Lowest level of a polyomino of 19 squares with free and hard walls

· A · · · ·
B C D E F G
H I J K L ·
M N O P · ·
Q R S · · ·

In the union of these 19 unit squares, a particle has the energy ∫|∇ψ|² + ∮αψ², so that ∂ψ/∂n + αψ = 0 on the boundary. Here α = ∞ (hard, ψ = 0) along the right of L; and α = 0 (free, or Neumann) on every other wall. Bound the lowest eigenvalue λ, in the continuum. Where is the coarse lower bound's slack?

Bounds are rounded outwards (lower ones down, upper ones up). Gaps come from the printed bounds.

Along a straight run of squares, the energy per unit probability is at least the lowest level of an interval with the same length and end coefficients.

direction | runs | length | α at the ends | level ≥
along x | A | 1 | 0, 0 | 0
along x | BCDEFG | 6 | 0, 0 | 0
along x | HIJKL | 5 | 0, ∞ | 0.0986
along x | MNOP | 4 | 0, 0 | 0
along x | QRS | 3 | 0, 0 | 0
along y | ACINR | 5 | 0, 0 | 0
along y | BHMQ, DJOS | 4 | 0, 0 | 0
along y | EKP | 3 | 0, 0 | 0
along y | FL | 2 | 0, 0 | 0
along y | G | 1 | 0, 0 | 0

No square's two runs are cheaper than A's, so slicing gives only λ ≥ 0.

From above, try a piecewise bilinear ψ with these corner values:

 · 17 17  ·  ·  ·  ·
17 17 16 12  7  3  1
17 17 15 12  7  0  2
18 17 16 13  9  0  ·
18 18 16 15 13  ·  ·
18 18 17 16  ·  ·  ·

Summed over A to S, ∫|∇ψ|² = (4 + 0 + 16 + 76 + 150 + 204 + 22 + 4 + 16 + 60 + 136 + 394 + 4 + 16 + 34 + 112 + 0 + 16 + 12)/6 = 638/3 and ∫ψ² = (10102 + 10404 + 9514 + 6844 + 3324 + 750 + 88 + 10714 + 9514 + 7086 + 3850 + 772 + 11344 + 10108 + 8116 + 5680 + 11664 + 10720 + 9222)/36 = 34954/9. So λ ≤ 957/17477 ≤ 0.05476.

Hersch's method gives each shared edge its own number p, and adds p∫ψ² over that edge to the energy on one side and −p∫ψ² on the other, which changes nothing in total. Each square then separates into intervals with these Robin coefficients at their ends (α at walls), and λ is at least the lowest square's level. The table gives each interval's two coefficients and its ground state, with rounded constants and coordinates measured within the square, and adds up the exact levels, each rounded down.

square | x ends: ground state | y ends: ground state | level ≥
A | (0, 0): 1 | (0.04, 0): cos(0.199(1−y)) | 0.0394
B | (0, 0.043): cos(0.206x) | (−0.003, 0): cosh(0.0548(1−y)) | 0.0423 − 0.0031 = 0.0392
C | (−0.043, 0.143): cos(0.301x + 0.14) | (−0.011, −0.04): cosh(0.227y − 0.049) | 0.0908 − 0.0515 = 0.0393
D | (−0.143, 0.255): cos(0.270x + 0.49) | (−0.033, 0): cosh(0.183(1−y)) | 0.0728 − 0.0334 = 0.0394
E | (−0.255, 0.385): sin(0.175(1−x) + 0.43) | (0.009, 0): cos(0.0947(1−y)) | 0.0305 + 0.0089 = 0.0394
F | (−0.385, −0.04): cosh(0.689(1−x) − 0.058) | (0.626, 0): cos(0.717(1−y)) | −0.4749 + 0.5147 = 0.0398
G | (0.04, 0): cos(0.199(1−x)) | (0, 0): 1 | 0.0394
H | (0, 0.049): cos(0.220x) | (−0.012, 0.003): cosh(0.0952(1−y) + 0.032) | 0.0482 − 0.0091 = 0.0391
I | (−0.049, 0.114): cos(0.241x + 0.20) | (−0.029, 0.011): cosh(0.136(1−y) + 0.081) | 0.0581 − 0.0185 = 0.0396
J | (−0.114, 0.198): cos(0.244x + 0.44) | (−0.051, 0.033): cosh(0.141(1−y) + 0.24) | 0.0597 − 0.0199 = 0.0398
K | (−0.198, 0.71): cos(0.562x + 0.34) | (−0.247, −0.009): cosh(0.526(1−y) − 0.017) | 0.3162 − 0.2770 = 0.0392
L | (−0.71, ∞): sin(0.906(1−x)) | (0, −0.626): cosh(0.884y) | 0.8212 − 0.7811 = 0.0401
M | (0, 0.039): cos(0.196x) | (−0.011, 0.012): cos(0.0295y + 0.36) | 0.0384 + 0.0008 = 0.0392
N | (−0.039, 0.077): cos(0.186x + 0.21) | (−0.023, 0.029): cos(0.0730y + 0.31) | 0.0345 + 0.0053 = 0.0398
O | (−0.077, 0.177): cos(0.289x + 0.26) | (−0.09, 0.051): cosh(0.210(1−y) + 0.25) | 0.0835 − 0.0442 = 0.0393
P | (−0.177, 0): cosh(0.434(1−x)) | (0, 0.247): cos(0.477y) | −0.1880 + 0.2279 = 0.0399
Q | (0, 0.029): cos(0.169x) | (0, 0.011): cos(0.105y) | 0.0287 + 0.0109 = 0.0396
R | (−0.029, 0.047): cos(0.129x + 0.22) | (0, 0.023): cos(0.151y) | 0.0165 + 0.0228 = 0.0393
S | (−0.047, 0): cosh(0.219(1−x)) | (0, 0.09): cos(0.296y) | −0.0478 + 0.0873 = 0.0395

Hence λ ≥ 0.0391, set by H. Subdividing tightens this. Each row below uses the optimal p on its grid for the lower bound, and Rayleigh–Ritz with piecewise biquadratic functions for the upper one. Graded parts grow as 1:3:5:… from both ends.

parts per side | numbers p | functions | lower | upper | gap/upper | time
1 | 27 | 96 | 0.0395 | 0.0497 | 21% | 8 ms
2 equal | 130 | 344 | 0.0429 | 0.0488 | 12% | 20 ms
4 graded | 564 | 1296 | 0.0454 | 0.0479 | 5.2% | 40 ms
8 graded | 2344 | 5024 | 0.04657 | 0.04752 | 2.0% | 0.2 s
16 graded | 9552 | 19776 | 0.04700 | 0.04739 | 0.82% | 0.9 s

With undivided squares, the best p makes all 19 levels equal, and their Lagrange multipliers act as probabilities. On the best trial state the 19 inequalities have a total slack of 0.04739 − 0.0395 ≈ 0.0079. The shares, uncertified, are:

square | multiplier | trial probability | slack
Q | 7.5% | 8.0% | <0.1%
M | 7.4% | 7.8% | <0.1%
H | 7.2% | 7.6% | <0.1%
R | 7.1% | 7.5% | 0.1%
B | 7.2% | 7.4% | 0.1%
N | 6.9% | 7.1% | 0.3%
A | 6.8% | 7.0% | 1.0%
S | 6.6% | 6.8% | 1.3%
I | 6.5% | 6.7% | 0.2%
C | 6.5% | 6.6% | 0.4%
O | 5.8% | 5.9% | 0.9%
J | 5.2% | 5.1% | 1.5%
D | 4.9% | 4.8% | 1.1%
P | 4.4% | 4.2% | 8.3%
K | 3.2% | 2.9% | 3.1%
E | 3.0% | 2.6% | 4.1%
F | 1.6% | 0.9% | 42.4%
L | 0.7% | 0.6% | 19.8%
G | 1.5% | 0.5% | 15.4%